Bound states of a waveguide junction with four leads

· · A · ↑ · B →
· C D E F G H ·
· · I J K L · ·
· M N · O P → ·
← Q · · R · · ·

The lettered columns are 3, 3, 5, 5, 3 and 3 wide, and the rows, from the top, 5, 3, 5, 4 and 3 high. Each arrow continues its row or column to infinity. With hard walls, bound the eigenvalues λₙ of −∇² below the continuum.

Bounds are rounded outwards (lower ones down, upper ones up). Gaps and binding energies come from the printed numbers.

The leads are 3, 4 and 5 wide, so the continuum's edge is π²/25 = 0.3947842. Hersch's method gives each shared border its own number p, and adds p∫ψ² over that border to the energy on one side and −p∫ψ² on the other, which changes nothing in total. Each piece then separates into intervals with these Robin coefficients at their ends (∞ at walls), and λ₁ is at least the lowest piece's level. The table gives each interval's two coefficients and its ground state, with rounded constants and coordinates measured within the piece, and adds up the exact levels, each rounded down.

piece | x ends: ground state | y ends: ground state | level ≥
A | (∞, ∞): sin(πx/3) | (−0.98, ∞): sinh(0.980(5−y)) | 1.096 − 0.961 = 0.135
B | (∞, 0.52): sin(0.730x) | (−0.63, ∞): sinh(0.628(5−y)) | 0.532 − 0.394 = 0.138
C | (∞, −0.98): sinh(0.974x) | (∞, ∞): sin(πy/3) | −0.950 + 1.096 = 0.146
D | (0.98, −0.24): sin(0.0811x + 0.083) | (−0.06, 0.98): sin(0.352(3−y) + 0.35) | 0.006 + 0.124 = 0.130
E | (0.24, −0.18): sinh(0.169x + 0.87) | (−0.16, ∞): sin(0.395(3−y)) | −0.029 + 0.156 = 0.127
F | (0.18, 0.35): cos(0.288x − 0.56) | (−0.13, 0.52): sin(0.211(3−y) + 0.39) | 0.083 + 0.044 = 0.127
G | (−0.35, 0.69): sinh(0.311(3−x) + 0.49) | (−0.07, ∞): sin(0.475(3−y)) | −0.097 + 0.225 = 0.128
H | (−0.69, ∞): sinh(0.665(3−x)) | (∞, 0.63): sin(0.755y) | −0.443 + 0.570 = 0.127
I | (∞, −0.28): sin(0.227x) | (0.65, 0.06): sin(0.276y + 0.40) | 0.051 + 0.076 = 0.127
J | (0.28, −0.17): sinh(0.147x + 0.59) | (∞, 0.16): sin(0.392y) | −0.022 + 0.153 = 0.131
K | (0.17, 0.21): cos(0.255x − 0.59) | (0.25, 0.13): cos(0.252y − 0.78) | 0.065 + 0.063 = 0.128
L | (−0.21, ∞): sin(0.339(3−x)) | (0.02, 0.07): cos(0.130y − 0.15) | 0.114 + 0.016 = 0.130
M | (∞, −0.55): sinh(0.497x) | (0.75, ∞): sin(0.614(4−y)) | −0.247 + 0.376 = 0.129
N | (0.55, ∞): sin(0.737(3−x)) | (∞, −0.65): sinh(0.642y) | 0.543 − 0.413 = 0.130
O | (∞, 0.24): sin(0.418x) | (0.56, −0.25): sinh(0.212y + 0.40) | 0.175 − 0.045 = 0.130
P | (−0.24, 0.7): sinh(0.100(3−x) + 0.14) | (∞, −0.02): sin(0.380y) | −0.011 + 0.144 = 0.133
Q | (0.98, ∞): sin(0.816(3−x)) | (∞, −0.75): sinh(0.732y) | 0.665 − 0.536 = 0.129
R | (∞, ∞): sin(πx/5) | (∞, −0.56): sinh(0.510y) | 0.394 − 0.260 = 0.134

The lead at Q, with p = −0.98, has π²/9 − 0.98² ≥ 0.136, the leads at B and F, with p = −0.52, have π²/25 − 0.52² ≥ 0.124 and the lead at P, with p = −0.7, has π²/16 − 0.7² ≥ 0.126. So λ₁ ≥ 0.124.

Cutting off a lead 1.5 widths down with a Robin wall of coefficient κ leaves a tail that costs at least its threshold minus κ². So λₙ is at least the smaller of that and the cut region's n-th level, which finite elements bound by Lehmann–Goerisch. The same functions, with tails that decay at the rate κ, give upper bounds. Binding is the edge minus the upper bound.

n | widest lead's κ | lower | upper | binding/edge | gap/binding
1 | 0.5032 | 0.141520 | 0.141522 | 64.2% | 0.00079%
2 | 0.3819 | 0.248894 | 0.248898 | 37.0% | 0.0027%
3 | 0.2771 | 0.317950 | 0.317956 | 19.5% | 0.0078%

Neumann cuts at the arrows' tails (Robin ones in narrower leads) leave level 4 at or above 0.4496, so exactly three levels lie below the edge. The maps give the trial probabilities in percent (uncertified), with the sign of ψ, or ± where both signs matter.

n = 1, with 1% in the leads:
 · <1  ·  ·  · <1
<1 <1  5 15  2 <1
 ·  1 15 45  7  ·
<1 <1  ·  7  2  ·
<1  ·  · <1  ·  ·

n = 2, with under 1% in the leads:
  ·  <1   ·   ·   ·  <1
 <1  +4 +14  ±1  <1  <1
  ·  +8 +34 ±13  −7   ·
 <1  <1   · −13  −5   ·
 <1   ·   ·  −1   ·   ·

n = 3, with 9% in the leads:
  ·  <1   ·   ·   ·  <1
 <1  −2  ±3 +23  +3  <1
  ·  −5  −9 ±12  ±3   ·
 <1  <1   · −21  −8   ·
 <1   ·   ·  −2   ·   ·